4 to 39 fermions held together by an exponential well

N identical fermions move in the three-dimensional continuum at zero total momentum, with H = Σpᵢ²/2m + Σv(rᵢⱼ) over all pairs and v(r) = −4 exp(−r). Units are ħ = m = 1. They have two spin states. Bound the bottom E of the spectrum when these hold 2 + 2, 10 + 10 or 20 + 19 particles.

Bounds are rounded outwards (lower ones down, upper ones up), with each boson energy in the summary rounded up. Gaps come from the printed numbers.

Pairs. At zero total momentum H is the sum over pairs of ap² + v with a = 2/N (Hall–Post), so an even pair is above that operator's lowest even level, and an odd pair above its lowest odd one (0 if there is none). Even pairs outnumber odd ones by at most Σ(column − row) over the Young diagram whose columns are the spin populations.
Stars. H is also half the sum, over each choice of a central particle, of the others moving independently around it in ap² + v with a = 1/(N − 1) (Lévy-Leblond). They must fill its levels by Pauli's rule. Let Fₙ be the sum of the lowest n states; labels such as 1p count the levels within a partial wave. A spin state with n particles then contributes [(N − n)Fₙ + nFₙ₋₁]/2.
Upper bounds come from determinants of oscillator orbitals, the lowest being exp(−r²/2s), filled in the order x, y, z, xx, xy, xz, yy, …. With Q quanta, their internal kinetic energy is (Q + (3/2)(N − 1))/2s, and their potential energy is a sum of Talmi integrals Iₖ, the means of v in the densities r²ᵏ exp(−r²/2s). As v is concave in r², any tangent α + λr² lies above it, and that solvable problem bounds E from the same side (envelope theory).

N = 2 + 2. At a = 1/2 the even and odd levels are at least −0.7287 and −0.0379. The diagram gives 0, so at least 3 of the 6 pairs are odd, and E ≥ 3 × (−0.7287) + 3 × (−0.0379) ≥ −2.300. At a = 1/3 the lowest states are at or above −0.9923 (1s) and −0.2290 (1p ×3), so E ≥ 2 F₂ + 2 F₁ = 2 × (−1.2213) + 2 × (−0.9923) ≥ −4.428. The determinant has Q = 2 and ⟨H⟩ = 3.25/s + (11/4)I₀ + (5/2)I₁ + (3/4)I₂. At s = 1.01, I₀, I₁, … ≈ −0.98773, −0.58732, −0.38562, so ⟨H⟩ ≈ 3.21782 − 4.47377 and E ≤ −1.255.

N = 10 + 10. At a = 1/10 the even and odd levels are at least −1.754 and −1.014. The diagram gives −80, so at least 135 of the 190 pairs are odd, and E ≥ 55 × (−1.754) + 135 × (−1.014) ≥ −233.4. At a = 1/19 the lowest states are at or above −2.112 (1s), −1.444 (1p ×3), −1.105 (2s) and −0.949 (1d ×5), so E ≥ 10 F₁₀ + 10 F₉ = 10 × (−12.294) + 10 × (−11.345) ≥ −236.4. The determinant has Q = 30 and ⟨H⟩ = 29.25/s + (1945/64)I₀ + (1725/16)I₁ − (705/32)I₂ + (945/16)I₃ + (945/64)I₄. At s = 0.226, I₀, I₁, … ≈ −1.96662, −1.53143, −1.25249, −1.05384, −0.903718, so ⟨H⟩ ≈ 129.42 − 272.87 and E ≤ −143.4. The tangent at r = 1.14 has α ≈ −2.0085 and λ ≈ 0.56109, so E ≤ 190α + 58.5√(40λ) ≤ −104.4.

N = 20 + 19. At a = 2/39 the even and odd levels are at least −2.126 and −1.461. The diagram gives −342, so on average at least 541.5 of the 741 pairs are odd, and E ≥ 199.5 × (−2.126) + 541.5 × (−1.461) ≥ −1216. At a = 1/38 the lowest states are at or above −2.450 (1s), −1.871 (1p ×3), −1.548 (2s), −1.422 (1d ×5), −1.190 (2p ×3) and −1.058 (1f ×7), so E ≥ 9.5 F₂₀ + 20 F₁₉ + 9.5 F₁₈ = 9.5 × (−27.697) + 20 × (−26.639) + 9.5 × (−25.581) ≥ −1039. The determinant has Q = 87 and ⟨H⟩ = 72/s + ⟨V⟩. At s = 0.142, ⟨H⟩ ≈ 507.04 − 1197.01 and E ≤ −689. The tangent at r = 1 has α ≈ −2.207 and λ ≈ 0.7358, so E ≤ 741α + 144√(78λ) ≤ −544.

Summary. The first bound puts every pair in the even level. The gap is between the best lower bound and the upper one, relative to the size of the lower bound.
N | no Pauli rule | parity | stars | upper bound | gap
2 + 2 | −4.373 | −2.300 | −4.428 | −1.255 | 45% (parity)
10 + 10 | −333.3 | −233.4 | −236.4 | −143.4 | 39% (parity)
20 + 19 | −1576 | −1216 | −1039 | −689 | 34% (stars)
Subtracting the energy of a Gaussian state of as many bosons proves that antisymmetry costs at least −2.300 + 4.155 = 1.855 for N = 4, −233.4 + 330.2 = 96.8 for N = 20 and −1039 + 1566 = 527 for N = 39.